A correlation in the Ising antiferromagnet in a field on a three-dimensional net with coordination 5 and 6

The infinite net has sites A, B and C in each cell (x,y,z). The bonds are A–A(0,0,1), A–B, A–C, A–C(0,−1,0), B–B(0,0,1), B–C, B–C(1,0,0), C–C(0,0,1) and their translates, where a bare letter means cell 0. Each site has a spin + or −, and δᵢⱼ is 1 for equal spins and 0 otherwise, while uᵢ is 1 for + and 0 for −. The Boltzmann weight has a factor (3/4)^δᵢⱼ for each bond and (4/3)^uᵢ for each site. Up to a shift of the energy's zero, that is H = −ΣJσᵢσⱼ − hΣσᵢ with βJ = −0.144 and βh = 0.144. Bound ⟨δᵢⱼ⟩ on sites B and C, averaged over the lattice's symmetries, in any periodic Gibbs state.

Bounds are rounded outwards (lower ones down, upper ones up), and the gaps between them come from the printed numbers.

Averaging over lattice symmetries keeps a state Gibbs. In a Gibbs state any finite set of free sites has Boltzmann probabilities given its boundary (the Dobrushin–Lanford–Ruelle equations), but the boundary's distribution is unknown. So any quantity's average lies between its least and greatest conditional mean, and terms that average to zero by symmetry may be added to it first. The tables give these conditional means, with one boundary state for each distinct row of means, and in each ⟨X⟩ is the wanted average.

Let site 0 = A be free, with the boundary 1 = A(0,0,1), 2 = A(0,0,−1), 3 = B, 4 = C, 5 = C(0,−1,0). Take X = δ₀₄, Y = δ₃₄, V = u₀ and W = (u₁ + u₂)/2. By symmetry ⟨X⟩ = ⟨Y⟩ and ⟨V⟩ = ⟨W⟩.
boundary | odds +:− | X | Y | V | W | X − (3/26)(X − Y) + (1/13)(V − W) | X − (2/15)(X − Y) − (2/19)(V − W)
+++++ | 81:256 | 81/337 | 1 | 81/337 | 1 | 0.270 | 0.422
++++− | 9:16 | 9/25 | 1 | 9/25 | 1 | 0.385 | 0.513
+++−+ | 9:16 | 16/25 | 0 | 9/25 | 1 | 0.517 | 4432/7125
+++−− | 1:1 | 1/2 | 0 | 1/2 | 1 | 0.404 | 0.486
++−++ | 9:16 | 9/25 | 0 | 9/25 | 1 | 7/26 | 0.379
++−−+ | 1:1 | 1/2 | 1 | 1/2 | 1 | 0.519 | 0.619
++−−− | 16:9 | 9/25 | 1 | 16/25 | 1 | 0.406 | 0.483
+−+++ | 9:16 | 9/25 | 1 | 9/25 | 1/2 | 0.423 | 0.460
+−++− | 1:1 | 1/2 | 1 | 1/2 | 1/2 | 0.558 | 0.567
+−+−+ | 1:1 | 1/2 | 0 | 1/2 | 1/2 | 0.442 | 0.433
+−+−− | 16:9 | 9/25 | 0 | 16/25 | 1/2 | 0.329 | 0.297
+−−+− | 16:9 | 16/25 | 0 | 16/25 | 1/2 | 0.577 | 0.540
+−−−+ | 16:9 | 9/25 | 1 | 16/25 | 1/2 | 0.445 | 0.431
+−−−− | 256:81 | 81/337 | 1 | 256/337 | 1/2 | 0.348 | 0.314
−−+++ | 1:1 | 1/2 | 1 | 1/2 | 0 | 0.596 | 0.514
−−++− | 16:9 | 16/25 | 1 | 16/25 | 0 | 0.731 | 0.621
−−+−+ | 16:9 | 9/25 | 0 | 16/25 | 0 | 0.368 | 0.245
−−+−− | 256:81 | 81/337 | 0 | 256/337 | 0 | 0.271 | 0.128
−−−++ | 16:9 | 16/25 | 0 | 16/25 | 0 | 0.615 | 0.487
−−−+− | 256:81 | 256/337 | 0 | 256/337 | 0 | 0.730 | 0.578
−−−−+ | 256:81 | 81/337 | 1 | 256/337 | 0 | 0.386 | 0.262
−−−−− | 4096:729 | 0.151 | 1 | 0.849 | 0 | 0.314 | 0.175
X − (3/26)(X − Y) + (1/13)(V − W) is least at ++−++, so ⟨X⟩ ≥ 7/26. X − (2/15)(X − Y) − (2/19)(V − W) is greatest at +++−+, so ⟨X⟩ ≤ 4432/7125.

Using every such identity gives a linear program for the boundary states' probabilities. Each row below adds one set of free sites, which replaces any that it contains. Gaps are relative to |⟨δᵢⱼ⟩ − 1/2|, the distance from random states, which is 0.060 at the Monte Carlo estimate ⟨δᵢⱼ⟩ ≈ 0.440.
region added | unknowns | ⟨δᵢⱼ⟩ ≥ | ⟨δᵢⱼ⟩ ≤ | gap | time
each single site | 54 | 0.315 | 0.559 | 407% | 0.01 s
A, B | 78 | 0.325 | 0.550 | 375% | <0.01 s
A, C | 208 | 0.394 | 0.477 | 138% | 0.02 s
A, A(0,0,1) | 344 | 0.402 | 0.471 | 115% | 0.05 s
A, B, A(0,0,1) | 672 | 0.404 | 0.467 | 105% | 0.4 s
A, B, C | 824 | 0.410 | 0.463 | 88% | 0.5 s
A, B, A(0,0,1), B(0,0,1) | 600 | 0.410 | 0.463 | 88% | 0.1 s

In row 5, the range is [0.328, 0.654] from one region and its own symmetries alone, [0.342, 0.589] with identities between single sites and [0.403, 0.470] with those between pairs. The largest shifts, in total variation, that each neighbour alone can cause in a site's distribution sum to as much as 6×1/7 ≈ 0.857, so Dobrushin's criterion proves the Gibbs state unique. With the weight (3/4)^(δᵢⱼ) changed to w^(δᵢⱼ), row 5 gives [0.116, 0.484] at w = 2/5, [0.298, 0.466] at w = 3/5, [0.448, 0.476] at w = 5/6 and [0.480, 0.488] at w = 10/11.